Casimir bounds for Cr₈Mn₆ as a tetrakis hexahedron

Sites 1, 3, 5, 8, 11, 13 are Mn²⁺ (s = 5/2); sites 2, 4, 6, 7, 9, 10, 12, 14 are Cr³⁺ (s = 3/2). H = Σ J Sᵢ·Sⱼ over 36 bonds (model values, cm⁻¹):
J = 16 on 2–4, 2–7, 2–12, 4–6, 4–10, 6–7, 6–9, 7–14, 9–10, 9–14, 10–12, 12–14
J = 4 on the path 1–2–…–6, the path 10–11–…–14, 1–4, 1–6, 1–7, 2–13, 3–10, 3–12, 5–9, 5–10, 6–8, 7–8, 7–13, 8–9, 8–14, 9–11, 11–14
Bound E₀, the lowest of its 3.1×10⁹ energies, by splitting H into solvable pieces.

Bounds are rounded outwards (lower ones down, upper ones up). Gaps, the slack and its shares come from the printed numbers.

If H is a sum of pieces, E₀ is at least the sum of their lowest eigenvalues. S(A) sums the spins on the sites A, so S(A)² = Σ s(s+1) + 2Σ Sᵢ·Sⱼ. Two such spins of sizes a and b, coupled to c (written a ⊗ b → c), have S(A)·S(B) = [c(c+1) − a(a+1) − b(b+1)]/2. Images are under the 48 symmetries generated by (3 13)(4 7)(5 8)(10 14), (2 4 6 7)(3 5 8 13)(9 14 12 10) and (1 3)(6 10)(7 12)(8 11).

Minimizing each bond, E₀ ≥ −24×4×(3/2)×(5/2 + 1) − 12×16×(3/2)×(3/2 + 1) = −1224. That would need S₂·S(1,3,4,7,12,13) = −3×5.25 − 3×3.75 = −27, below its minimum −19.5.

A star is a site with some of its neighbours. A linear program shares the couplings among stars:
  2 S₂·S(1,3,4,7,12,13) ≥ −2×(3/2)×(12 + 1) = −39 [8 images]
  2 S₂·S(1,4,7,12) ≥ −2×(3/2)×(7 + 1) = −24 [24 images]
Pairs in several pieces get their full J: 2×2 = 4 on 1–2; 8×2 = 16 on 2–4 (and pairs equivalent by symmetry). So E₀ ≥ −8×39 − 24×24 = −888. No weights do better: ⟨Sᵢ·Sⱼ⟩ = −3.75 on 1–2; −2.75 on 2–4 (and images) obeys all such inequalities at this energy. But it makes S(1,2,4)² = 16.25 + 2×(−2×3.75 − 2.75) = −4.25, below its minimum 0.75.

Adding triangles:
  6 S₂·S(4,7,12) ≥ −6×(3/2)×(9/2 + 1) = −49.5 [8 images]
  S(1,2,4)² ≥ (1/2)×(3/2) = 0.75 [24 images]
Pairs in several pieces get their full J: 2×2 = 4 on 1–2; 2×6 + 2×2 = 16 on 2–4 (and pairs equivalent by symmetry). Subtract the squares' s(s+1) terms, 48×3.75 + 24×8.75 = 390. So E₀ ≥ −8×49.5 + 24×0.75 − 390 = −768. Bicliques such as S(2,6)·S(1,4,7) gain nothing.

S(A)², S(B)² and S(A)·S(B) commute, so mixed pieces are solvable too, bonded or not:
  4 S₁·S(2,4,6,7) + 4 S(2,4,6,7)² is least at 5/2 ⊗ 1 → 3/2: 4×(−3.5) + 4×2 = −6 [6 images]
  −2 S(2,6,10)² ≥ −2×(9/2)×(11/2) = −49.5 [8 images]
Pairs in several pieces get their full J: 2×8 = 16 on 2–4; 8 − 2×4 = 0 on 2–6 (and pairs equivalent by symmetry). Subtract the squares' s(s+1) terms, 48×3.75 = 180. So E₀ ≥ −6×6 − 8×49.5 − 180 = −612.

Any state's mean energy bounds E₀ from above. A collinear state with 4, 7, 9, 12 down frustrates 1–2, 1–6, 2–3, 2–13, 3–10, 5–6, 5–10, 6–8, 8–14, 10–11, 11–14, 13–14 and gives −12×36 − 12×15 + 12×15 = −432. In a coupled state Sᵢ acts as gᵢS(A) (projection theorem), with g = 1 at first. Joining A to B adds the energy K times the product S(A)·S(B), where K = Σ J gᵢgⱼ over the bonds between them:
  Align S(1,3,5,8,11,13) to 15: g = 1/6.
  Align S(2,6,10,14) to 6: g = 1/4.
  Align S(4,7,9,12) to 6: g = 1/4.
  S(2,6,10,14) with S(4,7,9,12), 6 ⊗ 6 → 2: product (6 − 42 − 42)/2 = −39, K = 12×16×(1/4)×(1/4) = 12, energy −468; g scales by 1/2 and 1/2.
  S(1,3,5,8,11,13) with S(2,4,6,7,9,10,12,14), 15 ⊗ 2 → 13: product (182 − 240 − 6)/2 = −32, K = 24×4×(1/8)×(1/6) = 2, energy −64.
So E₀ ≤ −468 − 64 = −532, with S = 13.

method | certified E₀ | relative gap to −546.53
36 bonds | ≥ −1224.00 | 124%
+ 522 stars | ≥ −888.00 | 62%
+ 24 triangles | ≥ −768.00 | 41%
+ 54 bicliques | ≥ −768.00 | 41%
14 pieces as above | ≥ −612.00 | 12%
SDP, ⟨O†O⟩ ≥ 0 for O linear in the spins (7 moments, <0.1 s) | ≥ −772.51 | 41%
SDP, O quadratic (145 moments, 0.3 s) | ≥ −551.53 | 0.91%
collinear | ≤ −432.00 | 21%
coupled | ≤ −532.00 | 2.7%
matrix-product state (80 multiplets kept, S = 13, 6 s) | ≤ −546.53 | 0

Uncertified ⟨Sᵢ·Sⱼ⟩, averaged over images, in the matrix-product state (coupled state in brackets): −0.71 (−0.67) on 1–2, −2.49 (−2.44) on 2–4. The last split's slack, −546.53 + 612 = 65.47, divides among its pieces by how far their means in that state (from unrounded correlations) exceed their minima:
piece | mean | minimum | share with images
4 S₁·S(2,4,6,7) + 4 S(2,4,6,7)² | 3.44 | −6 | 87%
−2 S(2,6,10)² | −48.4 | −49.5 | 13%